Lehmann's and Ritz's bounds from two functions for a well between two plateaus

(a) A particle on the line has H = −d²/dx² + V with V = 8 tanh⁴x + 2 tanh²x − (1/2) tanh x (ħ²/2m = 1). E₀ < E₁ < … are its levels. Enclose E₀ and E₁ with 2 × 2 matrices.
(b) As in (a), with V = 60 tanh⁴x + 2 tanh²x − (1/2) tanh x.

Bounds, including those on roots, are rounded outwards (lower ones down, upper ones up). Percentage gaps come from the rounded numbers as printed.

(a) Put t = tanh x ∈ (−1, 1), so that t′ = 1 − t² and V = 8t⁴ + 2t² − t/2, which tends to 21/2 on the left and 19/2 on the right.

Let E₂ mean the edge of the continuum if there is no third level. The Rosen–Morse potential V₀ = 12t² − t/2 has levels eₙ = 12 − (3 − n)² − (1/16)/(3 − n)² while 3 − n > 1/2, and a continuum from 23/2. Since
  V − V₀ + 25/8 = 8t⁴ − 10t² + 25/8 = 8(t² − 5/8)² ≥ 0
min–max gives E₂ ≥ 175/16 − 25/8 = 125/16 > 23/3.

Put K = H − 23/3, and take χ₁ = φ = (sech x)^(3/2) and χ₂ = tφ. Then Kχ₁ = (8t⁴ − 7t²/4 − t/2 − 37/6)φ and Kχ₂ = (8t⁵ − 27t³/4 − t²/2 − 7t/6)φ. Averaging over the normalized φ², (n + 3)⟨tⁿ⁺¹⟩ = n⟨tⁿ⁻¹⟩, so ⟨t⟩ = 0, ⟨t²⟩ = 1/4, ⟨t³⟩ = 0, ⟨t⁴⟩ = 1/8, ⟨t⁵⟩ = 0, ⟨t⁶⟩ = 5/64, ⟨t⁷⟩ = 0, ⟨t⁸⟩ = 7/128, ⟨t⁹⟩ = 0 and ⟨t¹⁰⟩ = 21/512. Then
  A₁₁ = (χ₁, Kχ₁) = ⟨8t⁴ − 7t²/4 − t/2 − 37/6⟩ = 1 − 7/16 − 37/6 = −269/48
  A₁₂ = (χ₁, Kχ₂) = ⟨8t⁵ − 27t³/4 − t²/2 − 7t/6⟩ = −1/8
  A₂₂ = (χ₂, Kχ₂) = ⟨8t⁶ − 27t⁴/4 − t³/2 − 7t²/6⟩ = 5/8 − 27/32 − 7/24 = −49/96
  B₁₁ = (Kχ₁, Kχ₁) = ⟨64t⁸ − 28t⁶ − 8t⁵ − 4589t⁴/48 + 7t³/4 + 131t²/6 + 37t/6 + 1369/36⟩ = 7/2 − 35/16 − 4589/384 + 131/24 + 1369/36 = 37841/1152
  B₁₂ = (Kχ₁, Kχ₂) = ⟨64t⁹ − 68t⁷ − 8t⁶ − 2249t⁵/48 + 17t⁴/4 + 527t³/12 + 11t²/3 + 259t/36⟩ = −5/8 + 17/32 + 11/12 = 79/96
  B₂₂ = (Kχ₂, Kχ₂) = ⟨64t¹⁰ − 108t⁸ − 8t⁷ + 1291t⁶/48 + 27t⁵/4 + 16t⁴ + 7t³/6 + 49t²/36⟩ = 21/8 − 189/32 + 6455/3072 + 2 + 49/144 = 10693/9216
and the overlaps are S = [[1, 0], [0, 1/4]]. A is negative definite, with determinant 13109/4608.

Write E = 23/3 − s. Ritz's det(A + sS) = 0 is 1152s² − 8808s + 13109 = 0, with roots of at least 5.621 and 2.024. Lehmann's det(B + sA) = 0 is 30203136s² − 244853880s + 397444181 = 0, with roots of at most 5.863 and 2.245. The latter is Ritz's method for 1/K on the vectors Kχ, and gives lower bounds on E₀ and E₁, since K has no third negative level.

So 1.803 ≤ E₀ ≤ 2.046 and 5.421 ≤ E₁ ≤ 5.643, gaps of 6.5% and 6.0% of the numerical spacing. The uncertified numerical values are 1.8445 and 5.5569.

(b) Put t = tanh x ∈ (−1, 1), so that t′ = 1 − t² and V = 60t⁴ + 2t² − t/2, which tends to 125/2 on the left and 123/2 on the right.

The Rosen–Morse potential V₀ = 42t² has levels eₙ = 42 − (6 − n)² while 6 − n > 0, and a continuum from 42. Since
  V − V₀ + 297/40 = 60t⁴ − 40t² − t/2 + 297/40 = 60(t² − 1/3)² + (91/120 − t/2) ≥ 0
min–max gives E₂ ≥ 26 − 297/40 = 743/40 > 37/2.

Put K = H − 37/2, and take χ₁ = φ = e^(x/2) sech⁵x and χ₂ = tφ. Then Kχ₁ = (60t⁴ − 28t² + 9t/2 − 55/4)φ and Kχ₂ = (60t⁵ − 40t³ + 11t²/2 − 7t/4 − 1)φ. Averaging over the normalized φ², (n + 10)⟨tⁿ⁺¹⟩ = n⟨tⁿ⁻¹⟩ + ⟨tⁿ⟩, so ⟨t⟩ = 1/10, ⟨t²⟩ = 1/10, ⟨t³⟩ = 1/40, ⟨t⁴⟩ = 1/40, ⟨t⁵⟩ = 1/112, ⟨t⁶⟩ = 1/112, ⟨t⁷⟩ = 1/256, ⟨t⁸⟩ = 1/256, ⟨t⁹⟩ = 1/512 and ⟨t¹⁰⟩ = 1/512. Then
  A₁₁ = (χ₁, Kχ₁) = ⟨60t⁴ − 28t² + 9t/2 − 55/4⟩ = 3/2 − 14/5 + 9/20 − 55/4 = −73/5
  A₁₂ = (χ₁, Kχ₂) = ⟨60t⁵ − 40t³ + 11t²/2 − 7t/4 − 1⟩ = 15/28 − 1 + 11/20 − 7/40 − 1 = −61/56
  A₂₂ = (χ₂, Kχ₂) = ⟨60t⁶ − 40t⁴ + 11t³/2 − 7t²/4 − t⟩ = 15/28 − 1 + 11/80 − 7/40 − 1/10 = −337/560
  B₁₁ = (Kχ₁, Kχ₁) = ⟨3600t⁸ − 3360t⁶ + 540t⁵ − 866t⁴ − 252t³ + 3161t²/4 − 495t/4 + 3025/16⟩ = 225/16 − 30 + 135/28 − 433/20 − 63/10 + 3161/40 − 99/8 + 3025/16 = 60661/280
  B₁₂ = (Kχ₁, Kχ₂) = ⟨3600t⁹ − 4080t⁷ + 600t⁶ + 190t⁵ − 394t⁴ + 2495t³/4 − 111t²/2 + 313t/16 + 55/4⟩ = 225/32 − 255/16 + 75/14 + 95/56 − 197/20 + 499/32 − 111/20 + 313/160 + 55/4 = 15733/1120
  B₂₂ = (Kχ₂, Kχ₂) = ⟨3600t¹⁰ − 4800t⁸ + 660t⁷ + 1390t⁶ − 560t⁵ + 681t⁴/4 + 243t³/4 − 127t²/16 + 7t/2 + 1⟩ = 225/32 − 75/4 + 165/64 + 695/56 − 5 + 681/160 + 243/160 − 127/160 + 7/20 + 1 = 10307/2240
and the overlaps are S = [[1, 1/10], [1/10, 1/10]]. A is negative definite, with determinant 595803/78400.

Write E = 37/2 − s. Ritz's det(A + sS) = 0 is 2352s² − 48188s + 198601 = 0, with roots of at least 14.771 and 5.716. Lehmann's det(B + sA) = 0 is 3177616s² − 69807856s + 334312855 = 0, with roots of at most 14.915 and 7.055.

So 3.585 ≤ E₀ ≤ 3.729 and 11.445 ≤ E₁ ≤ 12.784, gaps of 1.7% and 16% of the numerical spacing. The uncertified numerical values are 3.6638 and 12.2860.